Four spin-½ fermions on a ring with a well

Four spin-½ fermions (ħ = m = 1) move in the continuum on a ring of circumference 8, with −4 ≤ x ≤ 4, in the potential v(x) = −0.2χ[−0.5, 0.5], where χ is 1 on its interval and 0 elsewhere. They have the Rydberg-dressed repulsion w(r) = 2/[1 + (r/2)⁶] along the chord r = (8/π)|sin(πΔx/8)|. E is the lowest singlet without flux. What does a flux Φ of half a quantum do?

Bounds, including those on w and one-particle levels, are rounded outwards (lower ones down, upper ones up). Gaps come from the printed numbers.

The lowest one-particle levels are:
Φ | orbital | free wavenumber | energy to first order in v | certified at least
0 | 1 | 0 | 0 − 0.025 | −0.031
0 | 2, 3 | ±(1/4)π | 0.308 − 0.025 ± 0.023 | 0.262, 0.305
0 | 4, 5 | ±(1/2)π | 1.234 − 0.025 ± 0.016 | 1.194, 1.224
½ | 1, 2 | ±(1/8)π | 0.077 − 0.025 ± 0.024 | 0.022, 0.076
½ | 3, 4 | ±(3/8)π | 0.694 − 0.025 ± 0.020 | 0.651, 0.688
Dropping w gives E ≥ −2 × 0.031 + 2 × 0.262 = 0.462, and w ≥ w(8/π) ≥ 0.380 for each of six pairs raises that to 2.742.

A preliminary trial state gives E ≤ 6.68. Bazley's inequality w ≥ P[P(w + c)⁻¹P]⁻¹P − c holds for any projection P and shift c > 0. If P keeps the orbital products with energy under the cutoff 6.68 + 6c, all others stay at or above 6.68, and a finite matrix gives the bound. Projected singly, the pairs in the orbitals (1,1,2,2), even or odd under exchange, would trade means for harmonic means:
pair | number | ⟨w⟩ | 1/⟨1/(w + 0.02)⟩ − 0.02
(1,1) even | 1 | 1.284 | 0.890
(1,2) odd | 3 | 1.232 − 0.449 ≈ 0.783 | 0.596
(1,2) even | 1 | 1.232 + 0.449 ≈ 1.681 | 1.414
(2,2) even | 1 | 1.255 | 0.811
First order is about 0.462 + 1.284 + 3 × 0.783 + 1.681 + 1.255 ≈ 7.031. The cutoff 6.8 keeps 211 singlets and gives 6.660. The best trial state's main configurations in the first eight orbitals have these uncertified weights.
orbitals | energy | in that matrix's lowest state | in the best trial state
(1,1,2,2) | −2 × 0.031 + 2 × 0.262 = 0.462 | 0.7943 | 0.7972
(1,1,3,3) | −2 × 0.031 + 2 × 0.305 = 0.548 | 0.0719 | 0.0686
(2,2,3,3) | 2 × 0.262 + 2 × 0.305 = 1.134 | 0.0388 | 0.0379
(1,2,2,4) | −0.031 + 2 × 0.262 + 1.194 = 1.687 | 0.0357 | 0.0367
(1,2,3,5) | −0.031 + 0.262 + 0.305 + 1.224 = 1.760 | 0.0306 | 0.0311
(1,2,3,3) | −0.031 + 0.262 + 2 × 0.305 = 0.841 | 0.0078 | 0.0076
(2,3,4,5) | 0.262 + 0.305 + 1.194 + 1.224 = 2.985 | 0.0058 | 0.0055
all others | – | 0.0151 | 0.0154

Rayleigh–Ritz gives upper bounds, and gaps are relative to w's effect, 6.21.
c | cutoff | states | lower | upper | gap | time
0.02 | 6.8 | 211 | 6.660 | 6.671 | 0.18% | 0.12 s
0.7 | 10.88 | 516 | 6.66827 | 6.66874 | 0.0076% | 0.27 s
2 | 18.68 | 1494 | 6.668580 | 6.668665 | 0.0014% | 2.0 s
So 6.668580 ≤ E ≤ 6.668665. The trial state has ⟨Σw⟩ ≈ 6.04 and largest natural occupations 1.862, 1.800, 0.271, 0.047.

The same method encloses the other states.
state | bound without w | main orbitals and weight | lower | upper | minus E
lowest triplet at Φ = 0 | 0.505 | (1,1,2,3), 88% | 6.88414 | 6.88434 | [0.215475, 0.215760]
lowest quintet at Φ = 0 | 1.730 | (1,2,3,4), 98% | 7.950120 | 7.950150 | [1.281455, 1.281570]
lowest singlet at Φ = ½ | 0.196 | (1,1,2,2), 87% | 6.477013 | 6.477090 | [−0.191652, −0.191490]
lowest triplet at Φ = ½ | 0.771 | (1,1,2,3), 80% | 7.12909 | 7.12927 | [0.460425, 0.460690]
lowest quintet at Φ = ½ | 1.437 | (1,2,3,4), 98% | 7.660349 | 7.660378 | [0.991684, 0.991798]
The flux lowers the ground state by between 0.191490 and 0.191652. The ground state is a singlet at both fluxes.

Other repulsions give:
w | ground state at Φ = 0 | at Φ = ½ | shift
0.2/[1 + (r/2)⁶] | singlet [1.11263, 1.11265] | singlet [0.85397, 0.85398] | [−0.25868, −0.25865]
0.5/[1 + (r/2)⁶] | singlet [2.06590, 2.06594] | singlet [1.81896, 1.81900] | [−0.24698, −0.24690]
1/[1 + (r/2)⁶] | singlet [3.62172, 3.62180] | singlet [3.39482, 3.39491] | [−0.22698, −0.22681]
3/[1 + (r/2)⁶] | singlet [9.66834, 9.66890] | singlet [9.50509, 9.50579] | [−0.16381, −0.16255]